Fermions at fillings 1/3, 4/9 and 3/4 of the lowest Landau level, with V₁ = 1, V₃ = 1, V₅ = 0.5 and V₇ = 0.1

Spin-polarized fermions on the infinite plane are confined to the lowest Landau level, with ν particles per flux quantum. A pair with relative angular momentum m costs Vₘ, with V₁ = 1, V₃ = 1, V₅ = 0.5 and V₇ = 0.1, and all others zero. We bound e, the least energy per particle, in this projected model.

Bounds are rounded outwards: lower ones down, and upper ones (the trial states' energies) up. Gaps and percentages come from the printed numbers.

The guiding centres Rⱼ have a structure factor s = ⟨|Σⱼ exp(ik·Rⱼ)|²⟩/N ≥ 0, averaged over angles and without the mean density's peak. Write x = k² and [f] = ∫s f exp(−x/2) dx. A particle has on average aₘ = 2ν − 2(−1)ᵐ + [Lₘ] ≥ 0 partners of relative angular momentum m, with Laguerre's Lₘ(x). The statistics make aₘ = 0 for even m. Pairs of holes can't be negative in number either, so aₘ ≥ 8 − 4/ν for odd m. With U = L₁ + L₃ + 0.5L₅ + 0.1L₇ = 13/5 − (36/5)x + (101/20)x² − (19/12)x³ + (1/4)x⁴ − (13/600)x⁵ + (7/7200)x⁶ − (1/50400)x⁷, e = ½ΣVₘaₘ = 2.6ν + 2.6 + [U]/2. Since s ≥ 0, any W ≤ U has [W] ≤ [U]. A certificate is a W whose moment the constraints bound from below. Interval arithmetic proves each inequality for all x > 0.

Those are the pair constraints. For three-fermion operators O, ⟨O†O + OO†⟩ ≥ 0 gives matrix conditions on the same unknowns. T2 is for a pair with odd m and a hole with angular momentum j about it, up to some m + j. Its diagonal is aₘ/4 + [ψ] ≥ 1, where ψ = 2(i!/(i + l)!) xˡ Lᵢ⁽ˡ⁾(x)² exp(−x/2), i = min(m, j) and l = |m − j|. T1 is for three particles, up to some total angular momentum, and starts with 3a₁ + a₃ ≥ 16 − 16/(3ν).

ν = 1/3. Use T2 for m = 3 and j = 2, with ψ = (2/3)x(3 − 3x + (1/2)x²)² exp(−x/2). The optimum with pair constraints alone violates it, with a₃/4 + [ψ] = 0.859.
W = −1.636L₀ − 0.918L₂ + 0.432L₃ − 0.479L₄ + 0.126L₅ − 0.232L₆ − 0.033L₈ + 0.007L₁₀ + 0.003L₁₁ + 0.34ψ = −2.73 + 3.379x − 5.16x²/2 + 5.377x³/6 − 3.179x⁴/24 − 0.036x⁵/120 + 1.7x⁶/720 − 1.566x⁷/5040 + 0.777x⁸/40320 − 0.235x⁹/362880 + 0.04x¹⁰/3628800 − 0.003x¹¹/39916800 + 0.34ψ ≤ U

x | 0.5 | 1 | 1.5 | 2 | 4 | 6.4 | 13
U | 0.080 | −0.904 | −1.069 | −0.900 | −1.263 | −6.823 | −173
W | −1.349 | −1.131 | −1.070 | −0.969 | −1.548 | −6.830 | −173

So [W] = −7.364 + 5.46ν + 0.347a₃ + 0.126a₅ + 0.003a₁₁ + 0.34(a₃/4 + [ψ] − 1), and e ≥ 52/15 − 2.772 = 521/750.

ν = 4/9. Use T2 for m = 1 and j = 1, with ψ = 2(1 − x)² exp(−x/2). The optimum with pair constraints alone violates it, with a₁/4 + [ψ] = 0.773.
W = −2.22L₀ + 0.24075L₁ − 1.083L₂ − 0.735L₄ + 0.041L₅ − 0.247L₆ − 0.033L₈ + 0.005L₁₀ + 0.002L₁₁ + 0.963ψ = −4.02925 + 6.33425x − 9.377x²/2 + 8.388x³/6 − 4.835x⁴/24 + 1.105x⁵/120 + 0.803x⁶/720 − 0.996x⁷/5040 + 0.522x⁸/40320 − 0.16x⁹/362880 + 0.027x¹⁰/3628800 − 0.002x¹¹/39916800 + 0.963ψ ≤ U

x | 0.5 | 1 | 1.5 | 2 | 4 | 6.2 | 10 | 13.9
U | 0.080 | −0.904 | −1.069 | −0.900 | −1.263 | −6.123 | −40.59 | −261
W | −1.497 | −1.177 | −1.072 | −1.102 | −1.963 | −6.124 | −42.03 | −261

So [W] = −8.2305 + 8.0585ν + 0.041a₅ + 0.002a₁₁ + 0.963(a₁/4 + [ψ] − 1), and e ≥ 169/45 − 83681/36000 = 17173/12000.

ν = 3/4.
W = −1.61L₀ − 0.74L₂ + 0.52L₃ − 0.33L₄ + 0.33L₅ − 0.09L₆ + 0.1L₇ = −1.82 − 0.57x + 2.89x²/2 − 4.2x³/6 + 3.47x⁴/24 − 1.89x⁵/120 + 0.61x⁶/720 − 0.1x⁷/5040 ≤ U

x | 0.5 | 1 | 1.9 | 4 | 6.6 | 10 | 15.5
U | 0.080 | −0.904 | −0.944 | −1.263 | −7.580 | −40.59 | −529
W | −1.823 | −1.515 | −0.956 | −1.750 | −7.582 | −43.38 | −532

So [W] = −653/300 + 0.52(a₃ − 8/3) + 0.33(a₅ − 8/3) + 0.1(a₇ − 8/3), and e ≥ 4.55 − 653/600 = 2077/600.

Upper bounds come from Hartree–Fock states. Uniform occupation gives 2νΣVₘ, and each density wave adds its direct energy less its exchange. Laughlin's 1/p state has aₘ = 0 for m < p, so its energy is at most the largest that the constraints then allow. Two crystals that converged poorly are left out.

State | ν = 1/3 | ν = 4/9 | ν = 3/4
uniform occupation | 1.734 | 2.312 | 3.900
stripes | 1.153 (period 5.8) | 1.776 (period 5.9) | 3.708 (period 5.7)
triangular Wigner crystal | 1.435 | 2.139 | 3.715 (of holes)
triangular crystal of 2-particle bubbles | 1.059 | 1.846 | 3.678 (of holes)
triangular crystal of 3-particle bubbles | 1.215 | 1.793 | 3.807 (of holes)
Laughlin fluid | 2.014 (1/3) | – | –
triangular crystal of 4-particle bubbles | – | 1.908 | –
domains of Laughlin's 1/3 and 2/3 | – | 2.811 | –

Optimized lower bounds follow, first from the pair constraints up to a given m, and last with one group of them left out.

Constraints | ν = 1/3 | ν = 4/9 | ν = 3/4 | Time
m ≤ 7 | 0.384 | 1.059 | 3.466 | 0.04 s
m ≤ 11 | 0.676 | 1.367 | 3.549 | 0.06 s
m ≤ 15 | 0.685 | 1.369 | 3.555 | 0.09 s
m ≤ 19 | 0.685 | 1.369 | 3.557 | 0.1 s
pairs and T1 to 15 | 0.685 | 1.493 | 3.557 | 0.3 s
pairs and T2 to 4 | 0.704 | 1.433 | 3.557 | 0.2 s
pairs and T2 to 10 | 0.811 | 1.541 | 3.570 | 0.6 s
pairs and T1 to 15 and T2 to 16 | 0.851 | 1.577 | 3.581 | 1.5 s
m ≤ 19 without aₘ ≥ 0 | 0.603 | 1.369 | 3.557 | –
m ≤ 19 without hole pairs | – | – | 3.476 | –

With gaps relative to the best trial energy:
At ν = 1/3, 0.851 ≤ e ≤ 1.059 (20%); T1 and T2 close 44% of the gap that pairs leave.
At ν = 4/9, 1.577 ≤ e ≤ 1.776 (11%); T1 and T2 close 51% of the gap that pairs leave.
At ν = 3/4, 3.581 ≤ e ≤ 3.678 (2.6%); T1 and T2 close 20% of the gap that pairs leave.

The first amplitudes at the relaxations' optima are uncertified, and 0 means under 0.0005.

m | 1 | 3 | 5 | 7
ν = 1/3: aₘ with pair constraints | 1.03 | 0 | 0 | 3.44
with T1 and T2 | 1.08 | 0.11 | 0.51 | 2.61
in the best trial state | 1.04 | 0.37 | 1.08 | 1.63
ν = 4/9: aₘ with pair constraints | 1.85 | 0.12 | 0.53 | 4.94
with T1 and T2 | 1.54 | 0.82 | 1.07 | 2.61
in the best trial state | 1.62 | 1.02 | 1.44 | 1.90
ν = 3/4: aₘ with pair constraints | 2.80 | 2.67 | 2.67 | 3.16
with T1 and T2 | 2.83 | 2.67 | 2.67 | 3.28
in the best trial state | 3.00 | 2.68 | 2.76 | 2.92